9 repelling beads joined by 11 springs

Classical beads a to i move in three dimensions. Each of the springs ab, ad, ah, bc, bd, be, ef, eg, ei, fg, fh has the energy r²/2, and each of the 36 pairs of beads adds 1/r², r being their distance. Springs can cross. Enclose the lowest energy E₀.

Bounds are rounded outwards (lower ones down, upper ones up), the best c down, and energies in other dimensions up. Gaps come from the printed bounds.

For any w > 0, 1/r² ≥ m(w) − wr²/2 with m = √(2w), and equality at w = 2/r⁴. Giving each pair a weight w leaves Σ m(w) plus a quadratic form in the positions, with the matrix Ω = L − L(w), where L is the springs' graph Laplacian and L(w) that of the weights. So Ω ⪰ 0 proves E₀ ≥ Σ m(w).

Equal weights. The degrees are 3, 4, 1, 2, 4, 3, 2, 2, 1, and det(λ − L) = λ(λ⁴ − 11λ³ + 37λ² − 41λ + 13)(λ⁴ − 11λ³ + 41λ² − 59λ + 27). Its lowest nonzero root, 0.5402, must cover the eigenvalue 9w of L(w), so w = 0.06002 (rounded down) and E₀ ≥ 12.47.

Paths. There are 11, 15, 10 pairs at graph distances D = 1, 2, 3. Try w = c/D⁴. By Cauchy–Schwarz a pair's r² is at most D times the sum of r² along a shortest path, so it loads each spring there by c/D³, shared equally among such paths. The loads, divided by c, are
be: 1 + 6/8 + 7/27 = 2.0093
bc ei: 1 + 3/8 + 4/27 = 1.5231
ab ef: 1 + 3/8 + (5/2)/27 = 1.4676
ah fh: 1 + 3/8 + 2/27 = 1.4491
bd eg: 1 + 2/8 + (5/2)/27 = 1.3426
ad fg: 1 + 1/8 + (1/2)/27 = 1.1435
Loads up to 1 keep Ω ⪰ 0, so c ≈ 0.4977. The unrounded c gives m ≈ 0.9977, 0.2494, 0.1109 and E₀ ≥ 15.82. Testing Ω directly allows c = 0.6713, for 18.37.

Free weights. E is convex in the Gram matrix of the beads, so its minimum in 8 dimensions is easy to find, and its unrounded distances give the best w, here rounded down.
pairs | D | r | w | m
ab ef | 1 | 1.346 | 0.61 | 1.1045
ad fg | 1 | 1.206 | 0.945 | 1.3748
ah fh | 1 | 1.328 | 0.643 | 1.1340
bc ei | 1 | 1.361 | 0.583 | 1.0798
bd eg | 1 | 1.309 | 0.681 | 1.1670
be | 1 | 1.582 | 0.319 | 0.7987
ac fi | 2 | 2.529 | 0.0488 | 0.3124
ae bf | 2 | 2.265 | 0.076 | 0.3899
af | 2 | 2.119 | 0.0992 | 0.4454
bg de | 2 | 2.745 | 0.0352 | 0.2653
bh eh | 2 | 2.256 | 0.0771 | 0.3927
bi ce | 2 | 2.480 | 0.0528 | 0.3250
cd gi | 2 | 2.048 | 0.113 | 0.4754
dh gh | 2 | 2.506 | 0.0506 | 0.3181
ag df | 3 | 3.085 | 0.022 | 0.2098
ai cf | 3 | 3.427 | 0.0145 | 0.1703
cg di | 3 | 3.576 | 0.0122 | 0.1562
ch hi | 3 | 3.525 | 0.0129 | 0.1606
ci | 3 | 2.963 | 0.0259 | 0.2276
dg | 3 | 3.863 | 0.00898 | 0.1340
Ω has the diagonal 0.542, 1.566, 0.137, 0.132, 1.566, 0.542, 0.132, 0.433, 0.137, and exact elimination finds only the positive pivots 0.542, 1.29, 0.02, 0.02, 0.100, 0.09, 0.003, 0.0006. So E₀ ≥ 19.677. Weights of 14 digits (<0.01 s) give 19.688343, and with the best of 150 descents in 3D,
19.688343 ≤ E₀ ≤ 19.688344.

Relative to the upper bound, the gap is 37% with equal weights, 20% with paths, 6.7% with the best c and under 0.0001% with free weights. The relaxed optimum spans 3 dimensions (numerically), with Σx² = 14.0, 9.36, 1.38 along its principal axes. The best energies found in 1D (30.6279) and in 2D (19.7085) obey the same bound.